Which solvable potential comes closest to a potential that changes its power?

In the continuum in three dimensions, H = −∇² + V(r) (ħ = 1, mass ½), with V(r) = 0.5r√(1 + r²). With n radial nodes, bound the levels (n = 0, ℓ = 0), (n = 0, ℓ = 2), (n = 1, ℓ = 1) and (n = 2, ℓ = 0) by pointwise comparison with solvable potentials. Errors, in brackets, are relative to the kinetic energy.

Bounds are rounded outwards (lower ones down, upper ones up). Errors and the gap come from the printed numbers.

Let U be V plus the centrifugal term. If U − W ≥ c everywhere, min–max puts each level above c plus W's level, and U − W ≤ c puts it below. Each c is proved in interval arithmetic, for rounded parameters. Only some of the forms tried are listed. On each side the last is the best, leaving aside any that barely improves on a simpler one. Errors are measured from the middle of the node count's interval.

For n = 0, ℓ = 0, U = 0.5r√(1 + r²), and a validated node count gives 2.3333 < E < 2.3334, with a kinetic energy near 1.07.
- The oscillator form, W = s(s − 1)/r² + b²r², has the level b(4n + 2s + 1). With s = 1 and b = 0.707: W = 0.499849r² and U − W ≥ 0, tightest at r = 0. Adding 0.707·3 ≈ 2.121 gives E ≥ 2.12 (20%).
- Pseudoharmonic, with s = 0.98 and b = 0.707: W = −0.0196/r² + 0.499849r² and U − W ≥ 0.2222, tightest at r ≈ 0.71. Adding 0.707·2.96 ≈ 2.0927 gives E ≥ 2.314 (1.8%).
- The Pöschl–Teller form, W = α²s(s − 1)/sinh²(αr) − α²b(b + 1) sech²(αr), has the level −α²(b − s − 2n)² if b > s + 2n. With α = 0.081, s = 0.98 and b = 109: W = −0.0001285956/sinh²(0.081r) − 78.66639 sech²(0.081r) and U − W ≥ 78.8766, tightest at r ≈ 1.7. Adding −(0.081·108.02)² ≈ −76.5559 gives E ≥ 2.320 (1.2%).
- Oscillator, with s = 1 and b = 0.714: W = 0.509796r² and U − W ≤ 0.2052, tightest at r ≈ 1.4. Adding 0.714·3 ≈ 2.1420 gives E ≤ 2.348 (1.4%).
- From above, the search found no gain from moving s away from 1 in the oscillator form.
The gap is 2.6%. This is how far the two best curves lie from U:
r | 0.36 | 0.74 | 1.3 | 1.9 | 2.6
probability inside r | 2% | 15% | 51% | 84% | 98%
Pöschl–Teller, below | 0.0654 | 0.0039 | 0.0016 | 0.0007 | 0.0256
oscillator, above | 0.0800 | 0.0241 | 0.0007 | 0.0058 | 0.0300

For n = 0, ℓ = 2, U = 0.5r√(1 + r²) + 6/r², and a validated node count gives 5.184913 < E < 5.184914, with a kinetic energy near 2.48.
- Oscillator, with s = 3 and b = 0.707: W = 6/r² + 0.499849r² and U − W ≥ 0, tightest at r = 0. Adding 0.707·7 ≈ 4.949 gives E ≥ 4.94 (9.9%).
- Pseudoharmonic, with s = 2.99 and b = 0.707: W = 5.9501/r² + 0.499849r² and U − W ≥ 0.249097, tightest at r ≈ 1.8. Adding 0.707·6.98 ≈ 4.934860 gives E ≥ 5.18395 (0.039%).
- Oscillator, with s = 3 and b = 0.709: W = 6/r² + 0.502681r² and U − W ≤ 0.22542, tightest at r ≈ 2.1. Adding 0.709·7 ≈ 4.96300 gives E ≤ 5.1885 (0.14%).

For n = 1, ℓ = 1, U = 0.5r√(1 + r²) + 2/r², and a validated node count gives 6.59481 < E < 6.59482, with a kinetic energy near 3.19.
- Oscillator, with s = 2 and b = 0.707: W = 2/r² + 0.499849r² and U − W ≥ 0, tightest at r = 0. Adding 0.707·9 ≈ 6.363 gives E ≥ 6.36 (7.4%).
- Pseudoharmonic, with s = 1.99 and b = 0.707: W = 1.9701/r² + 0.499849r² and U − W ≥ 0.23714, tightest at r ≈ 0.98. Adding 0.707·8.98 ≈ 6.34886 gives E ≥ 6.5860 (0.28%).
- Pöschl–Teller, with α = 0.019, s = 1.99 and b = 1963: W = 0.0007112061/sinh²(0.019r) − 1391.774852 sech²(0.019r) and U − W ≥ 1392.00966, tightest at r ≈ 1.1 and 2.9. Adding −(0.019·1959.01)² ≈ −1385.41699 gives E ≥ 6.5926 (0.069%).
- Oscillator, with s = 2 and b = 0.708: W = 2/r² + 0.501264r² and U − W ≤ 0.2329, tightest at r ≈ 2.6. Adding 0.708·9 ≈ 6.3720 gives E ≤ 6.605 (0.32%).

For n = 2, ℓ = 0, U = 0.5r√(1 + r²), and a validated node count gives 8.0039 < E < 8.0040, with a kinetic energy near 3.90.
- Oscillator, with s = 1 and b = 0.707: W = 0.499849r² and U − W ≥ 0, tightest at r = 0. Adding 0.707·11 ≈ 7.777 gives E ≥ 7.77 (6.0%).
- Pseudoharmonic, with s = 0.98 and b = 0.707: W = −0.0196/r² + 0.499849r² and U − W ≥ 0.2222, tightest at r ≈ 0.71. Adding 0.707·10.96 ≈ 7.7487 gives E ≥ 7.970 (0.87%).
- Pöschl–Teller, with α = 0.032, s = 0.99 and b = 696: W = −0.0000101376/sinh²(0.032r) − 496.754688 sech²(0.032r) and U − W ≥ 496.946, tightest at r ≈ 0.49 and 3.5. Adding −(0.032·691.01)² ≈ −488.9547 gives E ≥ 7.991 (0.33%).
- Oscillator, with s = 1 and b = 0.708: W = 0.501264r² and U − W ≤ 0.2329, tightest at r ≈ 2.6. Adding 0.708·11 ≈ 7.7880 gives E ≤ 8.021 (0.44%).

By these comparisons, the step from (n = 0, ℓ = 2) up to (n = 1, ℓ = 1) is between 1.404 and 1.422, which proves their order.